Free energy of the three-state Potts antiferromagnet on a two-dimensional net with coordination 5

The infinite net has sites A and B in each cell (x,y). The bonds are A–B, A–B(1,0), A–B(0,−1), A–B(0,1), A–B(1,−1) and their translates, where a bare letter means cell 0. Each site has one of the colours a, b, c, and δᵢⱼ is 1 for equal colours and 0 otherwise. The Boltzmann weight has a factor (1/2)^δᵢⱼ for each bond. Z sums these weights on a box of N sites with free boundaries. Bound p = lim (ln Z)/N, which is −βf per site.

Bounds are rounded outwards (lower ones down, upper ones up). Gaps and percentages come from the printed numbers.

Give the states a, b, c independent probabilities (2/11, 2/11, 7/11) on A; (5/11, 5/11, 1/11) on B. By Gibbs–Bogoliubov, p is at least any state's entropy plus its mean log weight, here 0.9212 + 0.5579 ln(1/2), so p ≥ 0.5344.

Order the sites by y, then x, then letter, and write the weight as a product of one factor W per site, which depends on that site and on a few earlier ones, its shield. Summing over the last site turns its W into a number R(shield), and so on backwards, so each site multiplies Z by between min R and max R. Moving a positive factor from some sites in one W to their translates in another leaves p unchanged, and can make R more even. Each site is numbered 0, and its shield 1, 2, … is the first k of its list, but always includes those before the semicolon, with which it interacts.
A: B(1,−1), B(0,−1); A(−1,0), A(1,−1), A(0,−1), B(−1,0), B(2,−1), A(2,−1), B(3,−1)
B: A, A(−1,0), A(0,−1); B(−1,0), A(1,−1), B(2,−1), B(1,−1), B(−2,0), A(2,−1)
Shield states are listed up to permuting the colours.

With nothing moved, only the sites that interact with site 0 matter.
A: W = (1/2)^(δ₀₁ + δ₀₂), so R(aa) = 1/4 + 2 = 9/4, R(ab) = 2×1/2 + 1 = 2.
B: W = (1/2)^(δ₀₁ + δ₀₂ + δ₀₃), so R(aaa) = 1/8 + 2 = 17/8, R(aab) = R(aba) = R(abb) = 1/4 + 1/2 + 1 = 7/4, R(abc) = 3×1/2 = 3/2.
Hence 2 × 3/2 ≤ e^(2p) ≤ 9/4 × 17/8, and 0.549 ≤ p ≤ 0.783.

At k = 3, move factors from 1,2 of B to 0,3 of A.
A: W = (1/2)^(δ₀₁ + δ₀₂) · (6/5)^δ₀₃, so R(aaa) = 3/10 + 2 = 23/10, R(aab) = 1/4 + 6/5 + 1 = 49/20, R(aba) = R(abb) = 3/5 + 1/2 + 1 = 21/10, R(abc) = 2×1/2 + 6/5 = 11/5.
B: W = (1/2)^(δ₀₁ + δ₀₂ + δ₀₃) · (5/6)^δ₁₂, so R(aaa) = 5/48 + 2×5/6 = 85/48, R(aab) = 5/24 + 5/12 + 5/6 = 35/24, R(aba) = R(abb) = 1/4 + 1/2 + 1 = 7/4, R(abc) = 3×1/2 = 3/2.
Hence 21/10 × 35/24 ≤ e^(2p) ≤ 49/20 × 85/48, and 0.559 ≤ p ≤ 0.734.

At k = 4, move factors from 1,2 of A to 0,4 of B; 1,2 of B to 0,3 of A and 2,3 of B to 0,4 of A.
A: W = (1/2)^(δ₀₁ + δ₀₂) · (9/10)^(−δ₀₃ − δ₀₄ + δ₁₂), so R(aaaa) = 5/18 + 2×9/10 = 187/90, R(aaab) = R(aaba) = 43/20, R(aabb) = 9/40 + 10/9 + 9/10 = 161/72, R(aabc) = 89/40, R(abaa) = R(abbb) = 343/162, R(abab) = R(abba) = 19/9, R(abcc) = 181/81, and otherwise R = 13/6.
B: W = (1/2)^(δ₀₁ + δ₀₂ + δ₀₃) · (10/9)^(δ₀₄ − δ₁₂ − δ₂₃), so R(aaaa) = 693/400, R(aaab) = 1449/800, R(aaba) = R(abbb) = 8/5, R(aabb) = R(abba) = 13/8, R(aabc) = R(abbc) = 67/40, R(abaa) = 16/9, R(abab) = 65/36, R(abac) = 1/4 + 1/2 + 10/9 = 67/36, R(abca) = R(abcb) = R(abcc) = 5/9 + 2×1/2 = 14/9.
Hence 187/90 × 14/9 ≤ e^(2p) ≤ 161/72 × 67/36, and 0.586 ≤ p ≤ 0.713.

At k = 5, move factors from 1,2 of A to 0,4 of B; 2,5 of A to 0,1 of B; 1,2 of B to 0,3 of A; 1,3 of B to 0,5 of A and 2,3 of B to 0,4 of A.
A: W = (1/2)^(δ₀₁ + δ₀₂) · (10/11)^δ₁₂ · (36/35)^δ₂₅ · (10/9)^(δ₀₃ + δ₀₄ + δ₀₅). The 41 sums run from R(ababa) = 0.617 + 0.556 + 1 = 2.173 to R(aabbb) = 0.227 + 1.247 + 0.909 = 2.383.
B: W = (1/2)^(δ₀₁ + δ₀₂ + δ₀₃) · (11/10)^δ₀₄ · (35/36)^δ₀₁ · (9/10)^(δ₁₂ + δ₁₃ + δ₂₃). The 41 sums run from R(abcaa) = 0.535 + 2×0.500 = 1.535 to R(aabca) = 0.219 + 0.450 + 0.990 = 1.659.
Hence, rounding outwards, 2.172 × 1.534 ≤ e^(2p) ≤ 2.384 × 1.659, and 0.601 ≤ p ≤ 0.688.

Next, arbitrary moved factors are optimized for each side separately, the lower one by a local search. The upper bound is then the Markov entropy decomposition, which replaces the entropy per site by that of a site given its shield. Gaps are relative to Δ = p − 0.5210, the gain over uniformly random states, which is 0.131 at the midpoint of the best bounds.
k | shield states | p ≥ | p ≤ | gap/Δ | time
2 | 7 | 0.577 | 0.783 | 157% | 0.1 s
3 | 10 | 0.584 | 0.728 | 110% | 0.2 s
4 | 28 | 0.603 | 0.701 | 75% | 0.2 s
5 | 82 | 0.627 | 0.668 | 31% | 0.3 s
6 | 244 | 0.639 | 0.663 | 18% | 0.6 s
7 | 730 | 0.647 | 0.658 | 8.4% | 5 s
8 | 2,188 | 0.6494 | 0.6552 | 4.4% | 13 s
9 | 6,562 | 0.6500 | 0.6544 | 3.4% | 13 s

Adding A(0,−1) for A and A(1,−1) for B at k = 5 divides the gap by 2.4, while adding B(3,−1) for A and A(2,−1) for B at k = 9 removes 24% of it. The Bethe approximation, 0.6428, lies 5.5% of Δ below the best lower bound. At k = 6, the upper bound is 0.783 with nothing moved, no better with one-site factors, 0.672 with pairs and 0.663 with triples, as with all factors.

The local distribution that attains the k = 9 upper bound has, uncertified, ⟨δᵢⱼ⟩ = 0.175, against 0.223 in the product state. With the weight (1/2)^(δᵢⱼ) changed to w^(δᵢⱼ), the bounds on p are these.
w | product state ≥ | k = 6 ≥ | k = 6 ≤
1/5 | 0.364 | 0.407 | 0.488
1/3 | 0.409 | 0.485 | 0.547
2/5 | 0.447 | 0.539 | 0.588
1/2 | 0.534 | 0.639 | 0.663
3/5 | 0.672 | 0.7390 | 0.7481
2/3 | 0.760 | 0.8030 | 0.8074
4/5 | 0.912 | 0.92587 | 0.92654